A lower bound worked in full for HSiAs with As–Si–H at 135°, (4e, 4o)

The model geometry is linear, with these bond lengths in Å: Si–As 2.05; Si–H 1.49. From there the angle As–Si–H is set to 135°. H is the Coulomb Hamiltonian of 4 electrons in the 4 natural orbitals of a ¹A′ CASSCF/cc-pVDZ solution, with 22 inner orbitals (17 a′, 5 a″) kept full.

Orbitals (Cs labels; main atomic weights):
1 (a″): π(Si–As); As 4p 58%, Si 3p 41%
2 (a′): in-plane π(Si–As); As 4p 42%, Si 3p 40%
3 (a′): in-plane π*(Si–As); As 4p 52%, Si 3p 32%
4 (a″): π*(Si–As); Si 3p 58%, As 4p 41%

With E_pq = Σ_σ a†_pσ a_qσ, and leaving out the constant energy of the nuclei and inner orbitals, H = Σ h_pq E_pq + ½ Σ (pq|rs)(E_pq E_rs − δ_qr E_ps). The integrals below, rounded to whole millihartrees (mEh), define this finite model, whose lower bounds say nothing about the continuum. Those not related to them by permutation symmetry are zero.
h₁₁ = −1187, h₂₂ = −1220, h₃₃ = −1065, h₄₄ = −998, h₁₄ = −18, h₂₃ = −21
(11|11) = 321, (22|22) = 326, (33|33) = 329, (44|44) = 313, (11|22) = 286, (11|33) = 282, (11|44) = 304, (22|33) = 320, (22|44) = 290, (33|44) = 290
(12|12) = 17, (13|13) = 11, (14|14) = 83, (23|23) = 104, (24|24) = 24, (34|34) = 19
(11|14) = 19, (11|23) = 20, (12|13) = 1, (12|24) = −7, (12|34) = 16, (13|24) = 13, (13|34) = −1, (14|22) = −8, (14|23) = 68, (14|33) = 2, (14|44) = −5, (22|23) = −15, (23|33) = −9, (23|44) = −9, (24|34) = −10

Enclose its lowest singlet energy E by a trial state and a certificate short enough to check.

Energy bounds are rounded outwards (lower ones down, upper ones up), and floors on eigenvalues and the certificate's constant are rounded down. Gaps come from the printed energies.

The determinant Φ with occupations |2200⟩ has E₀ = 2h₁₁ + 2h₂₂ + (11|11) + (22|22) + 4(11|22) − 2(12|12) = −3057. These orthogonal functions have its spin:
E₃₂²Φ/2, with coupling to Φ (23|23) = 104, lies −2h₂₂ + 2h₃₃ − (22|22) + (33|33) − 4(11|22) + 4(11|33) + 2(12|12) − 2(13|13) = 309 above it
E₄₁²Φ/2, with coupling to Φ (14|14) = 83, lies −2h₁₁ + 2h₄₄ − (11|11) + (44|44) − 4(11|22) + 4(22|44) + 2(12|12) − 2(24|24) = 372 above it
E₃₂E₄₁Φ, with squared norm 4 and coupling to Φ −2(13|24) + 4(14|23) = 246
E₃₁²E₄₂²Φ/4, with coupling to Φ 0
On Φ and these, H − E₀ has the lower triangle [0; 104, 309; 83, 0, 372; 246, 240, 240, 2042; 0, 83, 104, 246, 695]. The coefficients 1, −0.25, −0.17, −0.07, 0.07 give E ≤ −3057 − 64.8644/1.1159 ≤ −3115.12. Full CI, which is numerically exact, gives E ≤ −3120.950, so the correlation energy E₀ − E is 63.950 mEh.

On 4 electrons, H is a sum over pairs of K = (h + h′)/3 + v, where h and h′ act on the pair's two electrons and v is their repulsion. A singlet has on average 3 singlet and 3 triplet pairs. Each costs at least K's lowest eigenvalue for its spin (the D condition). The normalized pair 11 has 2×(−1187)/3 + 321 = −470.3, and 12 has (−1187 − 1220)/3 + 286 ± 17. Here are K's blocks, as rounded lower triangles, each with a floor on its eigenvalues that was proved by exact elimination.
Singlet 11, 14, 22, 23, 33, 44: [−470.3; 18.4, −341.3; 17.0, −9.9, −487.3; 1.4, 29.0, −31.1, −337.7; 11.0, −1.4, 104.0, −22.6, −381.0; 83.0, −15.6, 24.0, −14.1, 19.0, −352.3] ≥ −553.4
Singlet 12, 13, 24, 34: [−499.3; 14.0, −457.7; −21.0, 84.0, −425.3; 81.0, −5.0, −26.0, −378.7] ≥ −551.5
Triplet 12, 13, 24, 34: [−533.3; 12.0, −479.7; 7.0, −52.0, −473.3; −55.0, 3.0, −6.0, −416.7] ≥ −560.0
Triplet 14, 23: [−507.3; 3.0, −545.7] ≥ −546.0
So E ≥ −3×553.4 − 3×560.0 = −3340.2, a gap of 343% of the correlation energy.

Holes give the Q condition. The full shell has the Fock elements F₁₁ = −1187 + 321 + 2×286 − 17 + 2×282 − 11 + 2×304 − 83 = 767, F₂₂ = −1220 + 326 + 2×286 − 17 + 2×320 − 104 + 2×290 − 24 = 753, F₃₃ = −1065 + 329 + 2×282 − 11 + 2×320 − 104 + 2×290 − 19 = 914, F₄₄ = −998 + 313 + 2×304 − 83 + 2×290 − 24 + 2×290 − 19 = 957, F₁₄ = −8 and F₂₃ = −14, and the energy tr(h + F) = −1079. Its 4 holes have −F for h and the same repulsion, and form 3 singlet and 3 triplet pairs.
Singlet 11, 14, 22, 23, 33, 44: [−190.3; 30.6, −187.7; 17.0, −9.9, −176.0; 1.4, 29.0, −14.6, −131.7; 11.0, −1.4, 104.0, −6.1, −280.3; 83.0, −3.3, 24.0, −14.1, 19.0, −325.0] ≥ −368.2
Singlet 12, 13, 24, 34: [−203.7; 25.7, −267.3; −12.3, 84.0, −256.0; 81.0, 3.7, −14.3, −314.7] ≥ −358.5
Triplet 12, 13, 24, 34: [−237.7; 23.7, −289.3; −1.7, −52.0, −304.0; −55.0, −5.7, 5.7, −352.7] ≥ −376.1
Triplet 14, 23: [−353.7; 3.0, −339.7] ≥ −354.4
So E ≥ −1079 − 3×368.2 − 3×376.1 = −3311.9, a gap of 299%.

Subtracting squares first does better. Let γ_pq = ⟨E_pq⟩ and Γ_pq,rs = Σ_στ ⟨a†_pσ a†_qτ a_sτ a_rσ⟩ = Γ_qp,sr = Γ_rs,pq in a real state, so that ⟨H⟩ = Σ h_pq γ_pq + ½ Σ (pr|qs) Γ_pq,rs. ‖B‖² is ⟨B†B⟩ summed over any spin components, P†_pq = a†_p↑a†_q↓ + a†_q↑a†_p↓ (one term if p = q), and σ_pq = a†_p σ a_q with Pauli's matrices.
s₁ = ‖E₁₄ + 0.73E₂₃ + 0.37E₃₂ + 0.32E₄₁‖² = 0.1024γ₁₁ + 0.1369γ₂₂ + 0.5329γ₃₃ + γ₄₄ + 1.1024Γ₁₄,₄₁ + 0.6698Γ₂₃,₃₂ + 0.64Γ₁₁,₄₄ + 1.2072Γ₁₂,₄₃ + 1.6968Γ₁₃,₄₂ + 0.5402Γ₂₂,₃₃
s₂ = ‖P†₂₂ − 0.9P†₂₃ + 0.29P†₃₃‖² = 2.7041 − 1.81γ₂₂ − 0.8941γ₃₃ + 2.322γ₂₃ + 0.5Γ₂₂,₂₂ + 0.81Γ₂₃,₂₃ + 0.81Γ₂₃,₃₂ + 0.04205Γ₃₃,₃₃ − 1.8Γ₂₂,₂₃ + 0.29Γ₂₂,₃₃ − 0.522Γ₂₃,₃₃
s₃ = ‖E₂₃ + 0.24E₃₂ + 0.19E₄₁ − 0.19E₄₄‖² = 0.0361γ₁₁ + 0.0576γ₂₂ + γ₃₃ + 0.0361γ₄₄ − 0.0722γ₁₄ + 0.0361Γ₁₄,₄₁ + 1.0576Γ₂₃,₃₂ + 0.0361Γ₄₄,₄₄ + 0.38Γ₁₂,₄₃ + 0.0912Γ₁₃,₄₂ − 0.0722Γ₁₄,₄₄ + 0.48Γ₂₂,₃₃ − 0.4712Γ₂₄,₃₄
s₄ = ‖P†₂₂ + 0.96P†₁₁ + 0.3P†₃₃ + 0.25P†₄₄‖² = 2.0741 − 0.9216γ₁₁ − γ₂₂ − 0.09γ₃₃ − 0.0625γ₄₄ + 0.4608Γ₁₁,₁₁ + 0.5Γ₂₂,₂₂ + 0.045Γ₃₃,₃₃ + 0.03125Γ₄₄,₄₄ + 0.96Γ₁₁,₂₂ + 0.288Γ₁₁,₃₃ + 0.24Γ₁₁,₄₄ + 0.3Γ₂₂,₃₃ + 0.25Γ₂₂,₄₄ + 0.075Γ₃₃,₄₄
s₅ = ‖P†₁₂ + 0.54P†₁₃ − 0.31P†₂₄ + 0.29P†₃₄‖² = 2.9436 − 1.2916γ₁₁ − 1.0961γ₂₂ − 0.3757γ₃₃ − 0.1802γ₄₄ + 0.3068γ₁₄ − 0.9002γ₂₃ + Γ₁₂,₁₂ + Γ₁₂,₂₁ + 0.2916Γ₁₃,₁₃ + 0.2916Γ₁₃,₃₁ + 0.0961Γ₂₄,₂₄ + 0.0961Γ₂₄,₄₂ + 0.0841Γ₃₄,₃₄ + 0.0841Γ₃₄,₄₃ + 1.08Γ₁₂,₁₃ − 0.62Γ₁₂,₂₄ + 1.08Γ₁₂,₃₁ + 0.58Γ₁₂,₃₄ − 0.62Γ₁₂,₄₂ + 0.58Γ₁₂,₄₃ − 0.3348Γ₁₃,₂₄ + 0.3132Γ₁₃,₃₄ − 0.3348Γ₁₃,₄₂ + 0.3132Γ₁₃,₄₃ − 0.1798Γ₂₄,₃₄ − 0.1798Γ₂₄,₄₃
s₆ = ‖σ₂₃ + 0.51σ₁₄ − 0.31σ₃₂ − 0.21σ₄₁‖² = 0.1323γ₁₁ + 0.2883γ₂₂ + 3γ₃₃ + 0.7803γ₄₄ − 0.6084Γ₁₄,₁₄ − 0.3042Γ₁₄,₄₁ − 2.1922Γ₂₃,₂₃ − 1.0961Γ₂₃,₃₂ + 0.6426Γ₁₁,₄₄ + 1.4724Γ₁₂,₃₄ + 0.7362Γ₁₂,₄₃ − 2.3004Γ₁₃,₂₄ − 1.1502Γ₁₃,₄₂ + 1.86Γ₂₂,₃₃
s₇ = ‖E₃₄ + 0.94E₂₁ − 0.28E₄₃ − 0.22E₁₂‖² = 0.8836γ₁₁ + 0.0484γ₂₂ + 0.0784γ₃₃ + γ₄₄ + 0.932Γ₁₂,₂₁ + 1.0784Γ₃₄,₄₃ − 0.4136Γ₁₁,₂₂ + 2.0032Γ₁₃,₂₄ − 0.9664Γ₁₄,₂₃ − 0.56Γ₃₃,₄₄
s₈ = ‖P†₁₁ + 0.43P†₁₄ + 0.19P†₄₄‖² = 1.4059 − 1.1849γ₁₁ − 0.221γ₄₄ − 1.0234γ₁₄ + 0.5Γ₁₁,₁₁ + 0.1849Γ₁₄,₁₄ + 0.1849Γ₁₄,₄₁ + 0.01805Γ₄₄,₄₄ + 0.86Γ₁₁,₁₄ + 0.19Γ₁₁,₄₄ + 0.1634Γ₁₄,₄₄
s₉ = ‖E₂₄ + 0.85E₁₃ − 0.22E₁₂ + 0.14E₄₂‖² = 0.068γ₂₂ + 0.7225γ₃₃ + γ₄₄ − 0.374γ₂₃ + 0.0484Γ₁₂,₂₁ + 0.7225Γ₁₃,₃₁ + 1.0196Γ₂₄,₄₂ − 0.0616Γ₁₂,₂₄ − 0.374Γ₁₂,₃₁ + 0.238Γ₁₂,₃₄ − 0.44Γ₁₄,₂₂ + 1.7Γ₁₄,₃₂ + 0.28Γ₂₂,₄₄
s₁₀ = ‖E₁₃ − 0.84E₂₄ + 0.07E₁₂ + 0.02E₄₂‖² = 0.0053γ₂₂ + γ₃₃ + 0.7056γ₄₄ + 0.14γ₂₃ + 0.0049Γ₁₂,₂₁ + Γ₁₃,₃₁ + 0.706Γ₂₄,₄₂ + 0.0028Γ₁₂,₂₄ + 0.14Γ₁₂,₃₁ + 0.04Γ₁₂,₃₄ − 0.1176Γ₁₄,₂₂ − 1.68Γ₁₄,₃₂ − 0.0336Γ₂₂,₄₄

In ⟨H⟩ − 86.7s₁ − 26.6s₂ − 36s₃ − 24s₄ − 10s₅ − 5s₆ − 19s₇ − 42.5s₈ − 24.1s₉ − 6s₁₀, these coefficients change:
constant: −2.7041×26.6 − 2.0741×24 − 2.9436×10 − 1.4059×42.5 ≥ −210.9
γ₁₁: −1187 − 0.1024×86.7 − 0.0361×36 + 0.9216×24 + 1.2916×10 − 0.1323×5 − 0.8836×19 + 1.1849×42.5 ≈ −1129.23
γ₂₂: −1220 − 0.1369×86.7 + 1.81×26.6 − 0.0576×36 + 24 + 1.0961×10 − 0.2883×5 − 0.0484×19 − 0.068×24.1 − 0.0053×6 ≈ −1154.87
γ₃₃: −1065 − 0.5329×86.7 + 0.8941×26.6 − 36 + 0.09×24 + 0.3757×10 − 3×5 − 0.0784×19 − 0.7225×24.1 − 6 ≈ −1157.4
γ₄₄: −998 − 86.7 − 0.0361×36 + 0.0625×24 + 0.1802×10 − 0.7803×5 − 19 + 0.221×42.5 − 24.1 − 0.7056×6 ≈ −1124.54
γ₁₄: −36 + 0.0722×36 − 0.3068×10 + 1.0234×42.5 ≈ 7.03
γ₂₃: −42 − 2.322×26.6 + 0.9002×10 + 0.374×24.1 − 0.14×6 ≈ −86.59
Γ₁₁,₁₁: 160.5 − 0.4608×24 − 0.5×42.5 ≈ 128.19
Γ₁₂,₁₂: 286 − 10 = 276
Γ₁₂,₂₁: 17 − 10 − 0.932×19 − 0.0484×24.1 − 0.0049×6 ≈ −11.9
Γ₁₃,₁₃: 282 − 0.2916×10 ≈ 279.08
Γ₁₃,₃₁: 11 − 0.2916×10 − 0.7225×24.1 − 6 ≈ −15.33
Γ₁₄,₁₄: 304 + 0.6084×5 − 0.1849×42.5 ≈ 299.18
Γ₁₄,₄₁: 83 − 1.1024×86.7 − 0.0361×36 + 0.3042×5 − 0.1849×42.5 ≈ −20.21
Γ₂₂,₂₂: 163 − 0.5×26.6 − 0.5×24 = 137.7
Γ₂₃,₂₃: 320 − 0.81×26.6 + 2.1922×5 ≈ 309.42
Γ₂₃,₃₂: 104 − 0.6698×86.7 − 0.81×26.6 − 1.0576×36 + 1.0961×5 ≈ −8.21
Γ₂₄,₂₄: 290 − 0.0961×10 ≈ 289.04
Γ₂₄,₄₂: 24 − 0.0961×10 − 1.0196×24.1 − 0.706×6 ≈ −5.77
Γ₃₃,₃₃: 164.5 − 0.04205×26.6 − 0.045×24 ≈ 162.3
Γ₃₄,₃₄: 290 − 0.0841×10 ≈ 289.16
Γ₃₄,₄₃: 19 − 0.0841×10 − 1.0784×19 ≈ −2.33
Γ₄₄,₄₄: 156.5 − 0.0361×36 − 0.03125×24 − 0.01805×42.5 ≈ 153.68
Γ₁₁,₁₄: 38 − 0.86×42.5 = 1.45
Γ₁₁,₂₂: 17 − 0.96×24 + 0.4136×19 ≈ 1.82
Γ₁₁,₃₃: 11 − 0.288×24 ≈ 4.09
Γ₁₁,₄₄: 83 − 0.64×86.7 − 0.24×24 − 0.6426×5 − 0.19×42.5 ≈ 10.46
Γ₁₂,₁₃: 40 − 1.08×10 = 29.2
Γ₁₂,₂₄: −14 + 0.62×10 + 0.0616×24.1 − 0.0028×6 ≈ −6.33
Γ₁₂,₃₁: 2 − 1.08×10 + 0.374×24.1 − 0.14×6 ≈ −0.63
Γ₁₂,₃₄: 26 − 0.58×10 − 1.4724×5 − 0.238×24.1 − 0.04×6 ≈ 6.86
Γ₁₂,₄₂: −16 + 0.62×10 = −9.8
Γ₁₂,₄₃: 136 − 1.2072×86.7 − 0.38×36 − 0.58×10 − 0.7362×5 ≈ 8.17
Γ₁₃,₂₄: 32 + 0.3348×10 + 2.3004×5 − 2.0032×19 ≈ 8.79
Γ₁₃,₃₄: −2 − 0.3132×10 ≈ −5.13
Γ₁₃,₄₂: 136 − 1.6968×86.7 − 0.0912×36 + 0.3348×10 + 1.1502×5 ≈ −5.3
Γ₁₃,₄₃: 4 − 0.3132×10 ≈ 0.87
Γ₁₄,₂₂: −14 + 0.44×24.1 + 0.1176×6 ≈ −2.69
Γ₁₄,₂₃: 32 + 0.9664×19 ≈ 50.36
Γ₁₄,₃₂: 26 − 1.7×24.1 + 1.68×6 = −4.89
Γ₁₄,₄₄: −10 + 0.0722×36 − 0.1634×42.5 ≈ −14.35
Γ₂₂,₂₃: −30 + 1.8×26.6 = 17.88
Γ₂₂,₃₃: 104 − 0.5402×86.7 − 0.29×26.6 − 0.48×36 − 0.3×24 − 1.86×5 ≈ 15.67
Γ₂₂,₄₄: 24 − 0.25×24 − 0.28×24.1 + 0.0336×6 ≈ 11.45
Γ₂₃,₃₃: −18 + 0.522×26.6 ≈ −4.11
Γ₂₄,₃₄: −18 + 0.4712×36 + 0.1798×10 ≈ 0.76
Γ₂₄,₄₃: −20 + 0.1798×10 ≈ −18.2
Γ₃₃,₄₄: 19 − 0.075×24 + 0.56×19 = 27.84
Sharing each, unrounded, among its equal moments gives new integrals, and a new K.
Singlet 11, 14, 22, 23, 33, 44: [−496.44; 2.68, −472.29; 1.82, −1.90, −494.51; 1.41, 22.74, −7.77, −469.55; 4.09, −1.41, 15.67, −23.32, −447.00; 10.46, −8.49, 11.45, −14.14, 27.84, −442.33] ≥ −499.51
Singlet 12, 13, 24, 34: [−497.27; −0.14, −498.46; −6.90, 1.75, −476.53; 7.52, −0.96, −23.15, −473.82] ≥ −499.54
Triplet 12, 13, 24, 34: [−473.46; 0.48, −467.80; 0.56, 7.04, −464.99; −0.66, −4.17, −4.95, −469.16] ≥ −473.59
Triplet 14, 23: [−431.86; 27.63, −453.13] ≥ −472.11
So E ≥ −210.9 − 3×499.54 − 3×473.59 = −3130.29, a gap of 15%, and with the short trial state −3130.29 ≤ E ≤ −3115.12.

What each square buys, with the weights optimized afresh each time:
square | E ≥ with those up to it | E ≥ with all but it
s₁ | −3220.9 | −3255.4
s₂ | −3206.6 | −3176.7
s₃ | −3188.0 | −3145.5
s₄ | −3177.0 | −3162.5
s₅ | −3165.4 | −3143.5
s₆ | −3158.1 | −3137.2
s₇ | −3154.6 | −3153.0
s₈ | −3150.4 | −3154.6
s₉ | −3131.5 | −3149.4
s₁₀ | −3129.8 | −3131.5

A semidefinite program over all squares of aa, a†a† and a†a (DQG) certifies −3124.66 (a gap of 5.8%, in 0.03 s). Adding T1 and T2′, the sums of two squares of cubic operators whose three-electron terms cancel, gives −3121.547 (a gap of 0.93%, in 0.07 s).